A sum of squares for spinless fermions on a pentagon

The c are fermion operators, and n = c†c. There are N particles. Enclose the lowest eigenvalue E₀ of
  (a) H = −n₁n₂ − n₁n₅ − n₂n₃ − n₃n₄ − n₄n₅ − (2c†₁c₂ + 2c†₁c₅ + 2c†₂c₃ + 2c†₃c₄ + 2c†₄c₅ + h.c.); N = 2
  (b) H = −n₁n₂ − n₁n₅ − n₂n₃ − n₃n₄ − n₄n₅ − (2c†₁c₂ + 2c†₁c₅ + 2c†₂c₃ + 2c†₃c₄ + 2c†₄c₅ + h.c.); N = 3

Bounds are rounded outwards (lower ones down, upper ones up). Unless stated otherwise, percentages come from the rounded numbers as printed.

(a) The aim is to write the energy as a constant plus squares A†A, whose means cannot be negative. H is unchanged by complex conjugation and the site permutations (1 2 3 4 5) and (1 2)(3 5). Average the ground state over the group that these generate, and write ≃ between operators that then have equal means. Then H ≃ −20c†₁c₂ − 5n₁n₂. Take
  A₁ = 14c₁ − 8c₂ + 4c₃ − 9c₅ + 3n₁c₅ − 4n₅c₁
    A₁†A₁ = 196n₁ + 64n₂ + 16n₃ + 81n₅ − 141n₁n₅ − (112c†₁c₂ − 56c†₁c₃ + 126c†₁c₅ + 32c†₂c₃ − 72c†₂c₅ + 36c†₃c₅ + 24n₁c†₂c₅ − 12n₁c†₃c₅ − 32n₅c†₁c₂ + 16n₅c†₁c₃ + h.c.) ≃ 357n₁ − 540c†₁c₂ + 184c†₁c₃ − 141n₁n₂ + 64n₁c†₂c₃ − 8n₁c†₂c₄ − 48n₂c†₁c₃
  A₂ = 4c†₁ + 4c†₂ + 4c†₃ + 4c†₄ + 3c†₅ − n₅c†₁
    A₂†A₂ = 73 − 16n₁ − 16n₂ − 16n₃ − 16n₄ − 16n₅ + 7n₁n₅ − (16c†₁c₂ + 16c†₁c₃ + 16c†₁c₄ + 9c†₁c₅ + 16c†₂c₃ + 16c†₂c₄ + 12c†₂c₅ + 16c†₃c₄ + 12c†₃c₅ + 12c†₄c₅ − 4n₅c†₁c₂ − 4n₅c†₁c₃ − 4n₅c†₁c₄ + h.c.) ≃ 73 − 80n₁ − 138c†₁c₂ − 144c†₁c₃ + 7n₁n₂ + 8n₁c†₂c₃ + 8n₁c†₂c₄ + 8n₂c†₁c₃
  A₃ = 4n₄ − 5c†₄c₅ − 5c†₅c₁ + 4c†₅c₄ − 4n₁n₅
    A₃†A₃ = 25n₁ + 32n₄ + 25n₅ − 9n₁n₅ − 41n₄n₅ − 32n₁n₄n₅ − (20c†₁c₄ + 20c†₄c₅ + 16n₁c†₄c₅ + 20n₄c†₁c₅ − 20n₅c†₁c₄ + h.c.) ≃ 82n₁ − 40c†₁c₂ − 40c†₁c₃ − 50n₁n₂ − 72n₁c†₂c₃ + 40n₂c†₁c₃ − 32n₁n₂n₃
  (Σn − 2) ≃ −2 + 5n₁, whose mean is 0
Let W = A₁†A₁ + A₂†A₂ + A₃†A₃ − 72(Σn − 2), and compare it with the energy term by term:
operator | coefficient in W | in 36H
c†₁c₂ | −540 − 138 − 40 = −718 | −720
n₁n₂ | −141 + 7 − 50 = −184 | −180
n₁ | 357 − 80 + 82 − 72·5 = −1 | 0
c†₁c₃ | 184 − 144 − 40 = 0 | 0
n₁c†₂c₃ | 64 + 8 − 72 = 0 | 0
n₂c†₁c₃ | −48 + 8 + 40 = 0 | 0
n₁c†₂c₄ | −8 + 8 = 0 | 0
n₁n₂n₃ | −32 | 0
1 | 73 − 72·(−2) = 217 | 0
So 36H ≃ W − 217 + n₁ − 2c†₁c₂ + 4n₁n₂ + 32n₁n₂n₃. As ⟨W⟩ ≥ 0 and products of n's have means in [0, 1] and the other terms in [−½, ½], E₀ ≥ (−217 − 1)/36 = −109/18 ≥ −6.0556.

For an upper bound, take the state (unnormalized; a ket lists its sites' occupations, and its own creation operators stand in the order of those sites):
  2|11000⟩ + 6|10100⟩ + 6|10010⟩ + 3|10001⟩ + 5|01100⟩ + 5|01010⟩ + |01001⟩ + |00110⟩ − 3|00101⟩ − 4|00011⟩ on sites 1, 2, 3, 4 and 5, with ⟨c†₁c₂⟩ = 7/18, ⟨c†₁c₅⟩ = 20/81, ⟨c†₂c₃⟩ = 7/81, ⟨c†₃c₄⟩ = 73/162, ⟨c†₄c₅⟩ = 10/81, ⟨n₁n₂⟩ = 2/81, ⟨n₁n₅⟩ = 1/18, ⟨n₂n₃⟩ = 25/162, ⟨n₃n₄⟩ = 1/162, ⟨n₄n₅⟩ = 8/81
This gives −4·(7/18) − 4·(20/81) − 4·(7/81) − 4·(73/162) − 4·(10/81) = −140/27 from the hopping and −2/81 − 1/18 − 25/162 − 1/162 − 8/81 = −55/162 from the interaction. So ⟨H⟩ = −895/162 ≤ −5.5246.

Hence −6.0556 ≤ E₀ ≤ −5.5246, a gap of 10% of the energy that the trial state gains by hopping (5.185). Numerically (uncertified) E₀ ≈ −5.5418, so the lower bound has 97% of the slack. Of the unrounded lower bound's slack in the ground state, in shares rounded to add up, the squares in turn hold 29%, 4%, 61%, and the leftover terms 6%.

(b) Average as before. Then H ≃ −20c†₁c₂ − 5n₁n₂. Take
  A₁ = 4c₁ − 10c₂ + 10c₃ − 3c₄ − 4n₂c₃ + 4n₃c₂
    A₁†A₁ = 16n₁ + 100n₂ + 100n₃ + 9n₄ − 128n₂n₃ − (40c†₁c₂ − 40c†₁c₃ + 12c†₁c₄ + 100c†₂c₃ − 30c†₂c₄ + 30c†₃c₄ + 16n₂c†₁c₃ − 12n₂c†₃c₄ − 16n₃c†₁c₂ + 12n₃c†₂c₄ + h.c.) ≃ 225n₁ − 340c†₁c₂ + 116c†₁c₃ − 128n₁n₂ + 56n₁c†₂c₃ − 56n₂c†₁c₃
  A₂ = 13c†₁ + 10c†₂ + c†₄ + 4c†₅ − 3n₃c†₄ + 4n₄c†₅
    A₂†A₂ = 286 − 169n₁ − 100n₂ + 3n₃ + 47n₄ − 16n₅ − 3n₃n₄ − 48n₄n₅ − (130c†₁c₂ + 13c†₁c₄ + 52c†₁c₅ + 10c†₂c₄ + 40c†₂c₅ + 8c†₄c₅ − 39n₃c†₁c₄ − 30n₃c†₂c₄ − 24n₃c†₄c₅ + 52n₄c†₁c₅ + 40n₄c†₂c₅ + h.c.) ≃ 286 − 235n₁ − 380c†₁c₂ − 126c†₁c₃ − 51n₁n₂ − 56n₁c†₂c₃ − 2n₁c†₂c₄ + 60n₂c†₁c₃
  (Σn − 3) ≃ −3 + 5n₁, whose mean is 0
Let W = A₁†A₁ + A₂†A₂ + 2(Σn − 3):
operator | in W | in 36H
c†₁c₂ | −340 − 380 = −720 | −720
n₁n₂ | −128 − 51 = −179 | −180
n₁ | 225 − 235 + 2·5 = 0 | 0
c†₁c₃ | 116 − 126 = −10 | 0
n₁c†₂c₃ | 56 − 56 = 0 | 0
n₂c†₁c₃ | −56 + 60 = 4 | 0
n₁c†₂c₄ | −2 | 0
1 | 286 + 2·(−3) = 280 | 0
So 36H ≃ W − 280 + 10c†₁c₃ − n₁n₂ + 2n₁c†₂c₄ − 4n₂c†₁c₃. Thus E₀ ≥ (−280 − 5 − 1 − 1 − 2)/36 = −289/36 ≥ −8.0278.

For an upper bound, take the state:
  2|11100⟩ + 3|11010⟩ + 2|11001⟩ + 3|10110⟩ + 3|10101⟩ + 2|10011⟩ + 2|01110⟩ + 3|01101⟩ + 3|01011⟩ + 2|00111⟩ on sites 1, 2, 3, 4 and 5, with ⟨c†₁c₂⟩ = ⟨c†₁c₅⟩ = ⟨c†₂c₃⟩ = ⟨c†₃c₄⟩ = ⟨c†₄c₅⟩ = 21/65, ⟨n₁n₂⟩ = ⟨n₁n₅⟩ = ⟨n₂n₃⟩ = ⟨n₃n₄⟩ = ⟨n₄n₅⟩ = 17/65
This gives −20·(21/65) = −84/13 from the hopping and −5·(17/65) = −17/13 from the interaction. So ⟨H⟩ = −101/13 ≤ −7.7692.

Hence −8.0278 ≤ E₀ ≤ −7.7692, a gap of 4.0% of the energy that the trial state gains by hopping (6.462). Numerically E₀ ≈ −7.7720, so the lower bound has 99% of the slack. The squares hold 6%, 5%, and the leftover terms 89%.